How much charge puts OLi¹⁰⁺'s 4fφ level at −3.125?

An electron in ℝ³ has H = −½Δ − λ(8/r_A + 3/r_B) in atomic units, with A and B fixed 0.6 apart. 4fφ is the lowest level with axial angular momentum 3. We enclose the coupling λ at which its energy is −3.125.

Bounds are rounded outwards (lower ones down, upper ones up), and the denominator ⟨P·WP⟩ is rounded down. Gaps come from the printed bounds.

Put ξ = (r_A+r_B)/0.6, η = (r_B−r_A)/0.6 and ψ = (x+iy)³e^(−0.75ξ)P(ξ,η), with AB along z. Times 2r_Ar_B, the equation becomes LP = λWP, with W = 6.6ξ + 3η ≥ 3.6 and
LP = −(ξ²−1)(P_ξξ − 1.5P_ξ) − 8ξ(P_ξ − 0.75P) − (1−η²)(P_ηη − 0.5625P) + 8ηP_η.
L is symmetric for the weight [(ξ²−1)(1−η²)]³e^(−1.5ξ), under which ξ and η are independent, with ⟨ξ⟩ = 2147/435, ⟨ξ²⟩ = 35657/1305, ⟨ξ³⟩ = 73171/435, ⟨ξ⁴⟩ = 1490489/1305, ⟨η²⟩ = 1/9, ⟨η⁴⟩ = 1/33, ⟨η⁶⟩ = 5/429 and ⟨η⁸⟩ = 7/1287.

λ is the lowest eigenvalue of this problem, and Temple's bound needs a floor ρ under the second. The values of 1/λ are the eigenvalues of the attraction relative to −½Δ + 3.125. For one charge Z they are (2/5)Z times 1/4 (once), 1/5, 1/6, …, from hydrogen's levels at m = 3. By Weyl's inequality, the sum's second is at most A's second plus B's first. So 1/λ₂ ≤ (16/5)(1/5) + (6/5)(1/4), and ρ = 50/47 will do. Adding the two top ones already gives λ ≥ 10/11.

L acts as
L(1) = 0.5625 + 6ξ − 0.5625η²,
L(η) = 8.5625η + 6ξη − 0.5625η³,
L(η²) = −2 + 18.5625η² + 6ξη² − 0.5625η⁴,
L(ξ) = −1.5 − 7.4375ξ + 7.5ξ² − 0.5625ξη²,
so P = 100 + ξ + 35η + 8η² has LP = 38.75 + 592.5625ξ + 299.6875η + 7.5ξ² + 210ξη + 92.25η² + 47.4375ξη² − 19.6875η³ − 4.5η⁴ and WP = 660ξ + 300η + 6.6ξ² + 234ξη + 105η² + 52.8ξη² + 24η³.
Then ⟨P·LP⟩/⟨P·WP⟩ ≈ 346355.35/376036.91, the mean, is between 0.921067 and 0.921068, so λ ≤ 0.921068. The residual f = LP − 0.92WP is
38.75 − 14.6375ξ + 23.6875η + 1.428ξ² − 5.28ξη − 4.35η² − 1.1385ξη² − 41.7675η³ − 4.5η⁴.
Averaged over η, f² is about 1477.4 − 1140.1ξ + 330.00ξ² − 42.166ξ³ + 2.0392ξ⁴, and its exact coefficients give ⟨f²⟩ ≤ 104. The variance is at most ⟨f²/W⟩/⟨P·WP⟩, and W ≥ 3.6 puts that under 104/(3.6×376036.91) ≤ 7.69×10⁻⁵. Temple's bound, mean − variance/(ρ − mean), is λ ≥ 0.921067 − 7.69×10⁻⁵/(50/47 − 0.921068) ≥ 0.92052.

Goerisch's device recovers what W ≥ 3.6 wastes: for any polynomial w, ⟨f²/W⟩ ≤ 2⟨fw⟩ − ⟨Ww²⟩ + ⟨(f−Ww)²⟩/3.6. From 28.9 at w = 0, the best w of degrees (0,1) in ξ and η gives 15.5 (λ ≥ 0.920778), (1,2) gives 11.2 (λ ≥ 0.920858), (1,4) gives 9.81 (λ ≥ 0.920884), (2,6) gives 4.47 (λ ≥ 0.920983) and (4,8) gives 2.91 (λ ≥ 0.921012).

At w = 0, dropping any term but the 100 from 100 + ξ + 35η + 8η² leaves [0.869, 0.925] without 35η, [0.9184, 0.9212] without 8η² and [0.9200, 0.9212] without ξ.

Lehmann's method maximizes Temple's bound over all P of given degrees in ξ and η, still with ρ = 50/47. The small w has the same degrees as P, and the large w, which the gap refers to, one more in ξ and two more in η. Each row raises whichever degree turns out to help more.
degrees | λ ≥ (small w) | λ ≥ (large w) | λ ≤ | gap/λ | time
(0,0) | 0.8704 | 0.9163 | 0.9245 | 0.89% | 1 ms
(0,1) | 0.91810 | 0.92056 | 0.92119 | 0.068% | 2 ms
(0,2) | 0.92010 | 0.92082 | 0.92113 | 0.034% | 3 ms
(1,2) | 0.920875 | 0.920998 | 0.921057 | 0.0064% | 7 ms
(2,2) | 0.920986 | 0.921033 | 0.921052 | 0.0021% | 20 ms
(3,2) | 0.9210103 | 0.9210420 | 0.9210505 | 0.00092% | 30 ms
(3,3) | 0.9210406 | 0.9210458 | 0.9210499 | 0.00045% | 50 ms
(4,3) | 0.9210466 | 0.9210483 | 0.9210497 | 0.00015% | 80 ms
(5,3) | 0.92104843 | 0.92104915 | 0.92104965 | 5.4×10⁻⁵% | 0.1 s

By scaling, charges 8 and 3 at the distance 0.6λ have the energy (−3.125)/λ². By the virial theorem, distance times energy falls as they part, so OLi¹⁰⁺ at 0.6 has 4fφ below (−3.125)/0.92105 ≤ −3.392.